Ground-state bootstrap of a double well coupled to two harmonic modes

On the whole of ℝ³, with ħ = 1, H = ½(p_x² + p_y² + p_z²) + V and
  V = 0.25(x² − 3)² − 0.5x + 0.5y² + x²y² + (z − y)².
Bound the ground energy E₀ on both sides.

Bounds, including derived ones, are rounded outwards (lower ones down, upper ones up). Widths, growth factors and percentages come from the printed numbers, and keep two significant digits.

Expanded, V = 0.25x⁴ + x²y² − 1.5x² + 1.5y² − 2yz + z² − 0.5x + 2.25. The ground state is invariant under (y, z) → (−y, −z). The partial derivatives of V are
  V_x = x³ + 2xy² − 3x − 0.5
  V_y = 2x²y + 3y − 2z
  V_z = −2y + 2z
Stationarity, ⟨[H, O]⟩ = 0, gives
  O = xp_x: ⟨p_x²⟩ = ⟨x⁴⟩ + 2⟨x²y²⟩ − 3⟨x²⟩ − 0.5⟨x⟩
  O = yp_y: ⟨p_y²⟩ = 2⟨x²y²⟩ + 3⟨y²⟩ − 2⟨yz⟩
  O = zp_z: ⟨p_z²⟩ = −2⟨yz⟩ + 2⟨z²⟩
  O = p_x: ⟨x³⟩ + 2⟨xy²⟩ − 3⟨x⟩ − 0.5 = 0
  O = yp_z − zp_y: −2⟨x²yz⟩ − 2⟨y²⟩ − ⟨yz⟩ + 2⟨z²⟩ = 0
So E₀ = ⟨ε⟩, with ε = 0.75x⁴ + 3x²y² − 3x² + 3y² − 4yz + 2z² − 0.75x + 2.25.

Every state has ⟨O†O⟩ ≥ 0, and the ground state also has ⟨O†[H, O]⟩ ≥ 0, as O cannot lower its energy. For O = ∂_x + W, with a polynomial W, these are ⟨P⟩ ≥ 0 and ⟨N⟩ ≥ 0, where
  P = xV_x + W² − W_x, N = ½V_xx − 2WV_x + 0.5|∇W|², and likewise in the other variables.

From below:
  O = ∂_x − 1.3 + 0.1x + 0.4x²: P₁ = 1.16x⁴ + 2x²y² + 0.08x³ − 4.03x² − 1.56x + 1.59
  O = ∂_y + 1.5y − 0.7z + 0.1xy: P₂ = 2.01x²y² + 0.3xy² − 0.14xyz + 5.25y² − 4.1yz + 0.49z² − 0.1x − 1.5
  O = ∂_z − 0.7y + 1.2z + 0.1xy: P₃ = 0.01x²y² − 0.14xy² + 0.24xyz + 0.49y² − 3.68yz + 3.44z² − 1.2
  ε − 0.5P₁ − 0.5P₂ − 0.5P₃ = 0.17x⁴ + 0.99x²y² − 0.04x³ − 0.08xy² − 0.05xyz − 0.985x² + 0.13y² − 0.11yz + 0.035z² + 0.08x + 2.805
This equals 1.27 + Σ vᵀGv, where the positive pivots of G's Gaussian elimination show that it is a sum of squares:
  v = (x², x, 1), G = [0.17, −0.02, −0.5; −0.02, 0.015, 0.04; −0.5, 0.04, 1.535], pivots ≈ 0.17, 0.013, 0.036
  v = (z, xy, y), G = [0.035, −0.025, −0.055; −0.025, 0.99, −0.04; −0.055, −0.04, 0.13], pivots ≈ 0.035, 0.97, 0.037
Hence E₀ ≥ 1.27.

Give weight 1 to x and y and weight 2 to z and each momentum. Both conditions, for all O up to a total weight, and stationarity, for products of two such O, form a semidefinite program in the moments. Its least and greatest ⟨H⟩ bound E₀, and its duals are checked exactly. The width between the bounds is relative to the zero-point energy, E₀ − min V ≈ 3.29.

constraints | free moments | lower | upper | width | seconds
⟨V⟩ with position moments only | 11 | −0.8860 | none | — | 0.03
weight 2, without ⟨O†[H, O]⟩ ≥ 0 | 10 | 1.42 | none | — | 0.04
weight 2 (10 operators) | 13 | 1.42 | 3.84 | 0.74 | 0.06
weight 3 (22 operators) | 37 | 2.381 | 3.63 | 0.38 | 0.2
weight 4 (49 operators) | 75 | 2.40637 | 2.53 | 0.038 | 2
weight 5 (91 operators) | 157 | 2.4065930 | 2.406643 | 1.5×10⁻⁵ | 17
weight 6 (168 operators) | 262 | 2.40659563 | 2.40659568 | 1.5×10⁻⁸ | 160

Trial states give E₀ ≤ 2.495 (Hartree product) and E₀ ≤ 2.40659584 (24 oscillator states a variable). The bootstrap's upper bound passes the first at weight 5.

With constraints left out at weight 4, each bound's distance from the opposite end of the best interval, [2.40659563, 2.40659568], grows by the factor in brackets:

restriction | lower | upper
no O above weight 2 mixes variables | 2.369 (×170) | 3.56 (×9.3)
no O above weight 2 mixes three variables | 2.40633 (×1.2) | 2.55 (×1.2)
no O of weight 4 acts on x | 2.389 (×78) | 3.59 (×9.6)
no O of weight 4 acts on y | 2.4051 (×6.6) | 3.20 (×6.4)
no O of weight 4 acts on z | 2.40593 (×2.9) | 2.60 (×1.6)

The same constraints bound other means. The further columns are uncertified.

mean of | certified at weight 4 | a loose optimum at weight 2, without ⟨O†[H, O]⟩ ≥ 0 | Hartree product state
x | [1.23, 1.48] | 0.072 | 1.49
x² | [2.34, 2.46] | 3.02 | 2.50
y² | [0.2040, 0.2103] | 0.43 | 0.18
z² | [0.4089, 0.4125] | 0.56 | 0.35
x²y² | [0.434, 0.452] | 0.0023 | 0.44
yz | [0.0785, 0.0830] | 0.25 | 0 within 10⁻⁴
x²z² | [0.944, 0.989] | not fixed | 0.88
x⁴ | [7.73, 8.23] | 9.17 | 8.40
p_x² | [0.951, 1.019] | 0.083 | 1.04

O = 0.52y + z − 0.18xy − 0.05xz + 0.02x²y has zero mean, ⟨O[H, O]⟩ ≤ 0.5152 and ⟨O²⟩ ≥ 0.4206, so E₁ − E₀ ≤ 1.225 (diagonalization gives 1.140). A Gaussian with variances 0.23, 0.18 and 0.35, centred at (1.5, 0, 0), gives E₀ ≤ 2.524, above the best upper bound by 3.6% of the zero-point energy. The harmonic approximation min V + ½Σω, with min V ≈ −0.886 and ω ≈ 1.23, 2.61, 3.17, gives 2.619, which is provably too high.